An organic radical with 10 nuclei, in a field

An electron spin 1/2 has H = 500 Sᶻ + Σ A S·I (model values, MHz) with 6 × ¹³C (I = 1/2, A = 40) and 4 × ²H (I = 1, A = 4). Bound the lowest energy E at M = Sᶻ + Σ Iᶻ = −9/2, 1/2 and 11/2.

Bounds are rounded outwards (lower ones down, upper ones up), and the pieces' minima and the coefficients in Hψ/ψ are rounded down. Gains and percentages come from the printed bounds.

A star of bonds has no sign problem, so by Perron–Frobenius each group's total spin K is maximal in the lowest state, K = (3, 4). Give each a piece A S·K + βSᶻ − μm, with m = Sᶻ + Kᶻ. These sum to H − μM if Σβ = 500 + μ, and then E ≥ μM + the sum of their minima. Their lower Breit–Rabi levels are −A/4 − μm − ½√(A²(K+½)² + 2Aβm + β²), or AK/2 ± β/2 − μm in the stretched states m = ±(K+½). With μ = 0, β = (450, 50) gives E ≥ −289.330 − 33.497 = −322.827 at every M.

Barta's bound is E ≥ min Hψ/ψ for any ψ > 0, with the off-diagonal elements made negative. View a group as 2K qubits with n up, and take ψ = Π zⁿ. To the diagonal energy, flip-flops add −Σ|A|z(2K − n)/2 with the electron up, and −Σ|A|n/(2z) with it down.

M = −9/2. The basis state Sᶻ = −1/2, Kᶻ = (0, −4) gives E ≤ −(500 − 4×4)/2 = −242. With μ = −20.9 the minima are:
  A = 40, β = 482.1, at m = −3/2: −10 − 31.35 − ½√(140² − 57852 + 482.1²) ≥ −261.673
  A = 4, β = −3, at m = −9/2 (stretched): 8 + 1.5 − 94.05 ≥ −84.550
So E ≥ −261.673 − 84.550 + 94.05 = −252.173. With z = (3.69, 0.0854), Hψ/ψ is at least:
  electron up, Σn = 2: −262.167 + 93.8n₁ + 2.17n₂, least at (0, 2): −257.827
  electron down, Σn = 3: −182 − 25.421n₁ − 25.42n₂, least at (3, 0): −258.263
So E ≥ −258.263 by Barta. Diagonalizing 7 states certifies [−252.1587, −252.1586], with ⟨Kᶻ⟩ ≈ (−0.02, −4.00).

M = 1/2. The basis state Sᶻ = −1/2, Kᶻ = (3, −2) gives E ≤ −(500 + 40×3 − 4×2)/2 = −306. With μ = −2.2 the minima are:
  A = 40, β = 409, at m = 5/2: −10 + 5.5 − ½√(140² + 81800 + 409²) ≥ −263.673
  A = 4, β = 88.8, at m = −5/2: −1 − 5.5 − ½√(18² − 1776 + 88.8²) ≥ −46.605
So E ≥ −263.673 − 46.605 − 1.1 = −311.378. With z = (4.3, 6.1), Hψ/ψ is at least:
  electron up, Σn = 7: −431.6 + 106n₁ + 14.2n₂, least at (0, 7): −332.2
  electron down, Σn = 8: −182 − 24.652n₁ − 2.328n₂, least at (6, 2): −334.568
So E ≥ −334.568 by Barta. Diagonalizing 14 states certifies [−310.1493, −310.1492], with ⟨Kᶻ⟩ ≈ (2.99, −2.00).

M = 11/2. The basis state Sᶻ = −1/2, Kᶻ = (3, 3) gives E ≤ −(500 + 40×3 + 4×3)/2 = −316. With μ = −1.7 the minima are:
  A = 40, β = 427.3, at m = 5/2: −10 + 4.25 − ½√(140² + 85460 + 427.3²) ≥ −273.913
  A = 4, β = 71, at m = 5/2: −1 + 4.25 − ½√(18² + 1420 + 71²) ≥ −37.936
So E ≥ −273.913 − 37.936 − 9.35 = −321.199. With z = (15.05, 159.5), Hψ/ψ is at least:
  electron up, Σn = 12: −4176 + 321n₁ + 321n₂, least at (6, 6): −324
  electron down, Σn = 13: −182 − 21.329n₁ − 2.013n₂, least at (6, 7): −324.065
So E ≥ −324.065 by Barta. Diagonalizing 5 states certifies [−319.9978, −319.9977], with ⟨Kᶻ⟩ ≈ (2.99, 3.00).

Each bound's distance from the upper end of E's enclosure, relative to that end's gain below the basis state. The last two bounds optimize a log ψ that is quadratic in the n's:
M | gain | pieces | Barta | quadratic, lower | quadratic, upper
−9/2 | 10.1586 | 0.14% | 60% | −252.1587 (<0.01%) | −252.1586 (<0.01%)
1/2 | 4.1492 | 30% | 589% | −310.87 (17%) | −310.1492 (<0.01%)
11/2 | 3.9977 | 30% | 102% | −319.9978 (<0.01%) | −319.9977 (<0.01%)